A particle in a polyiamond of 21 triangles

·· ·· ·· ▲A ▼B ▲C ··
▲D ▼E ▲F ▼G ▲H ▼I ··
▼J ▲K ▼L ▲M ▼N ▲O ▼P
▲Q ▼R ▲S ▼T ·· ▼U ··

These equilateral triangles of side 1 are joined along their common edges. Bound the lowest eigenvalue λ₁ of the continuum −∇² with hard walls. Is the uncorrected Crouzeix–Raviart level a lower bound?

Bounds are rounded outwards (lower ones down, upper ones up), and the tabulated levels μ are rounded down. Gaps and percentages come from the printed numbers.

The area is 21√3/4, so Faber–Krahn gives λ₁ ≥ 1.998. Along the three lattice directions, chord lengths ℓ are at most (4, 4, 3) in K, L, M and N; (4, 3, 3) in F, G and H; (4, 3, 2) in A, I, J, O, R, S and T. Each chord costs at least π²/ℓ², |∇ψ|² is 2/3 of the three squared derivatives' sum, and no triangle, listed or not, has a smaller Σ1/ℓ² than the first, so λ₁ ≥ (2π²/3)(1/16 + 1/16 + 1/9) ≥ 1.553.

Crouzeix–Raviart functions are linear on each triangle and match only at edge midpoints. Their lowest level μ obeys μu = 16u − 4s, where s sums u over the other edges of an edge's two triangles. By Collatz–Wielandt, the largest s/u for any positive u on the 24 inner edges bounds μ from below:

edge | u | s | s/u ≤
AB | 19 | 53 + 12 = 65 | 3.422
AG | 53 | 19 + 83 + 80 = 182 | 3.434
BC | 12 | 19 + 20 = 39 | 3.250
CI | 20 | 12 + 54 = 66 | 3.300
DE | 23 | 21 + 58 = 79 | 3.435
DJ | 21 | 23 + 48 = 71 | 3.381
EF | 58 | 23 + 83 + 94 = 200 | 3.449
FG | 83 | 53 + 58 + 94 + 80 = 285 | 3.434
FL | 94 | 58 + 83 + 86 + 97 = 324 | 3.447
GH | 80 | 53 + 83 + 54 + 85 = 275 | 3.438
HI | 54 | 20 + 80 + 85 = 185 | 3.426
HN | 85 | 80 + 54 + 91 + 68 = 293 | 3.448
JK | 48 | 21 + 86 + 56 = 163 | 3.396
KL | 86 | 94 + 48 + 56 + 97 = 295 | 3.431
KR | 56 | 48 + 86 + 26 + 32 = 192 | 3.429
LM | 97 | 94 + 86 + 91 + 63 = 334 | 3.444
MN | 91 | 85 + 97 + 63 + 68 = 313 | 3.440
MT | 63 | 97 + 91 + 28 = 216 | 3.429
NO | 68 | 85 + 91 + 28 + 28 = 232 | 3.412
OP | 28 | 68 + 28 = 96 | 3.429
OU | 28 | 68 + 28 = 96 | 3.429
QR | 26 | 56 + 32 = 88 | 3.385
RS | 32 | 56 + 26 + 28 = 110 | 3.438
ST | 28 | 63 + 32 = 95 | 3.393

So μ ≥ 16 − 4×100/29 = 64/29, from EF. Liu's bound 1/λ₁ ≤ 1/μ + (0.1893h)² allows for what such functions miss on triangles of side h. With h = 1 it gives λ₁ ≥ 2.045. From above, take a continuous piecewise linear ψ with these values on the lattice with h = 1/2, where dots lie on the wall:

                 ·   ·   ·
               ·   3   3   ·
     ·   ·   ·   7   7   3   ·
   ·   5   9  12  12   6   ·
 ·   5  12  16  16  10   ·   ·   ·
   ·   8  15  16  11   5   1   ·
     ·   9  12   9   ·   1   ·
   ·   3   6   6   ·   ·   ·
 ·   ·   ·   ·   ·       ·

With Σψ² = 2416 and Σψψ′ = 5970 over neighbouring pairs, λ₁ ≤ 32(7248 − 5970)/(7248 + 5970) ≤ 3.094. On finer meshes, the same two methods give:

h | edges | μ | lower | upper | gap/upper | time
1/2 | 111 | 2.5826 | 2.524 | 3.084 | 18% | 9 ms
1/4 | 474 | 2.707 | 2.690 | 2.887 | 6.8% | 10 ms
1/8 | 1956 | 2.75498 | 2.7507 | 2.8223 | 2.5% | 30 ms
1/16 | 7944 | 2.7736 | 2.7725 | 2.7999 | 0.98% | 0.3 s (also bounding λ₂ to λ₅)

Given λ₂ ≥ 5.41 from the last mesh, Lehmann–Goerisch with 2037 quartic functions narrows this to 2.78607 ≤ λ₁ ≤ 2.78620.

At h = 1, μ ≈ 2.266. With λ₁ ≈ 2.7861, and from h = 1 to 1/16, μ/λ₁ − 1 is −19%, −7.3%, −2.8%, −1.1% and −0.45%. So μ isn't seen to exceed λ₁ on these meshes, though only Liu's term guarantees a bound. That term accounts for 22% of the slack at h = 1/2 and 8.1% at 1/16.